Positive kernels for the spin-½ chain with Heisenberg couplings (1/2)^(r − 1) and short-range Heisenberg bonds

Each site n ∈ ℤ has a spin Sₙ of length ½ (ħ = 1), and

H = Σₙ Σᵣ J(r) Sₙ·Sₙ₊ᵣ + Σₙ [0.5 Sₙ·Sₙ₊₁],

with J(r) = (1/2)^(r − 1) for every r ≥ 1. Bound the ground-state energy per site, e, with no cut-off on the range.

Bounds are rounded outwards (lower ones down, upper ones up), and each term of a lower bound, such as the self-energy, is rounded down. Gaps and percentages come from the printed numbers.

For a block of ℓ adjacent spins with total spin T, let Q(ℓ) = T² ≥ 0. Summed over positions, it holds each pair at distance r < ℓ with weight 2(ℓ − r), and each Sₙ² with weight ℓ. Since J = 1, 1/2, 1/4, 1/8, 1/16, 1/32, … is convex, the numbers a(ℓ) = [J(ℓ − 1) − 2J(ℓ) + J(ℓ + 1)]/2 are positive: a(4) = 1/32, a(5) = 1/64, a(6) = 1/128, a(7) = 1/256, …. Per site, the sum of a(ℓ)Q(ℓ) over ℓ ≥ 4 is ½G(0) Sₙ² + Σᵣ G(r) Sₙ·Sₙ₊ᵣ, where G equals J for r ≥ 3 and continues inwards along a straight line, G(2) = 3/8, G(1) = 1/2 and G(0) = 5/8. G is called a positive kernel because this operator is nonnegative. Odd blocks have half-integer spin and Q ≥ 3/4, so it is even at least (3/4)[a(5) + a(7) + …] ≥ 0.0156.

Taking that operator out of H leaves J − G = 1/2 at r = 1 and 1/8 at r = 2, the short-range terms, and the self-energy −(5/16) Sₙ² = −15/64. Apart from that constant, this is the sum of the translates of

K = (1/2) (S₁·S₂ + S₂·S₃) + (1/8) S₁·S₃,

and so at least K's lowest level per site. The sectors of K begin at −0.46875 for total spin ½ (2 multiplets) and 0.28125 for 3/2 (1). So e ≥ −0.4688 − 0.2344 + 0.0156 = −0.6876.

A matrix-product state of bond dimension 24, with blocks of over 49 spins bounded piecewise by Cauchy–Schwarz, gives e ≤ −0.604. It has ⟨Q(4)⟩ = 0.75, ⟨Q(5)⟩ = 0.86, ⟨Q(6)⟩ = 0.83, ⟨Q(7)⟩ = 0.90 and ⟨Q(12)⟩ = 0.94. Its Σ a(ℓ)[⟨Q(ℓ)⟩ − min Q(ℓ)] over 4 ≤ ℓ ≤ 49 is 0.035, which is 42% of the gap from −0.604 down to −0.6876.

Using only blocks with ℓ ≥ 6 gives G(0), …, G(4) ≈ 0.2188, 0.1875, 0.15625, 0.1250, 0.0938, so J − G ≈ 0.8125, 0.3438, 0.1250, 0.0312. Sharing each remaining term unevenly among its copies on five spins gives

K = 0.25 S₁·S₂ + 0.40625 S₂·S₃ + 0.40625 S₃·S₄ + 0.25 S₄·S₅ + 0.15 S₁·S₃ + 0.0438 S₂·S₄ + 0.15 S₃·S₅ + 0.0625 S₁·S₄ + 0.0625 S₂·S₅ + 0.0312 S₁·S₅.

The sectors of K begin at −0.56515 for total spin ½, −0.308 for 3/2 and 29/64 ≈ 0.453 for 5/2. So e ≥ −0.5652 − 0.0821 (self-energy) + 0.0039 (odd blocks) − 0.0001 (rounding of the couplings) = −0.6435.

Below, couplings that fit in a cluster are bounded by minimizing over density matrices with equal left and right marginals. The longer ones are each set to their least value, −0.75 J(r), or absorbed in a kernel that equals J at those distances. It is the straight line, or an optimized one that may hold any squares of weighted sums of 25 adjacent spins and reweight the odd blocks. A gap is the distance to −0.604 as a fraction of |e| ≈ 0.604.

spins | ΣJ beyond the cluster | bond by bond | gap | straight line | gap | optimized | gap | its time
3 | 0.50 | −1.00001 | 66% | −0.6876 | 14% | −0.684 | 13% | 0.09 s
4 | 0.25 | −0.938 | 55% | −0.6876 | 14% | −0.684 | 13% | 0.1 s
5 | 0.13 | −0.723 | 20% | −0.643 | 6.5% | −0.642 | 6.3% | 0.1 s
6 | 0.063 | −0.706 | 17% | −0.643 | 6.5% | −0.642 | 6.3% | 0.1 s
7 | 0.031 | −0.646 | 7.0% | −0.626 | 3.6% | −0.625 | 3.5% | 0.4 s
8 | 0.016 | −0.641 | 6.1% | −0.626 | 3.6% | −0.625 | 3.5% | 0.2 s
9 | 0.0078 | −0.623 | 3.1% | −0.618 | 2.3% | −0.618 | 2.3% | 0.7 s
10 | 0.0039 | −0.622 | 3.0% | −0.618 | 2.3% | −0.618 | 2.3% | 5 s

Altogether −0.618 ≤ e ≤ −0.604. The lower bound comes from the table's optimized entry for ten spins, by a separate certificate that is not printed. On ten spins the optimized kernel leaves a gap of 0.014, 1.3 times smaller than the 0.018 from bounding far bonds one by one. The kernels there, and the uncertified means of Sₙ·Sₙ₊ᵣ, are:

r | J | straight-line G | optimized G | mean with the optimized G | in the trial state
0 | – | 0.0117 | 0.0184 | – | –
1 | 1.0 | 0.0107 | 0.0170 | −0.450 | −0.441
2 | 0.50 | 0.0098 | 0.0159 | 0.176 | 0.165
3 | 0.25 | 0.0088 | 0.0144 | −0.153 | −0.128
4 | 0.13 | 0.0078 | 0.0126 | 0.112 | 0.084
5 | 0.063 | 0.0068 | 0.0107 | −0.121 | −0.073
6 | 0.031 | 0.0059 | 0.0088 | 0.112 | 0.056
7 | 0.016 | 0.0049 | 0.0070 | −0.153 | −0.050
8 | 0.0078 | 0.0039 | 0.0052 | 0.176 | 0.042
9 | 0.0039 | 0.0029 | 0.0037 | −0.450 | −0.039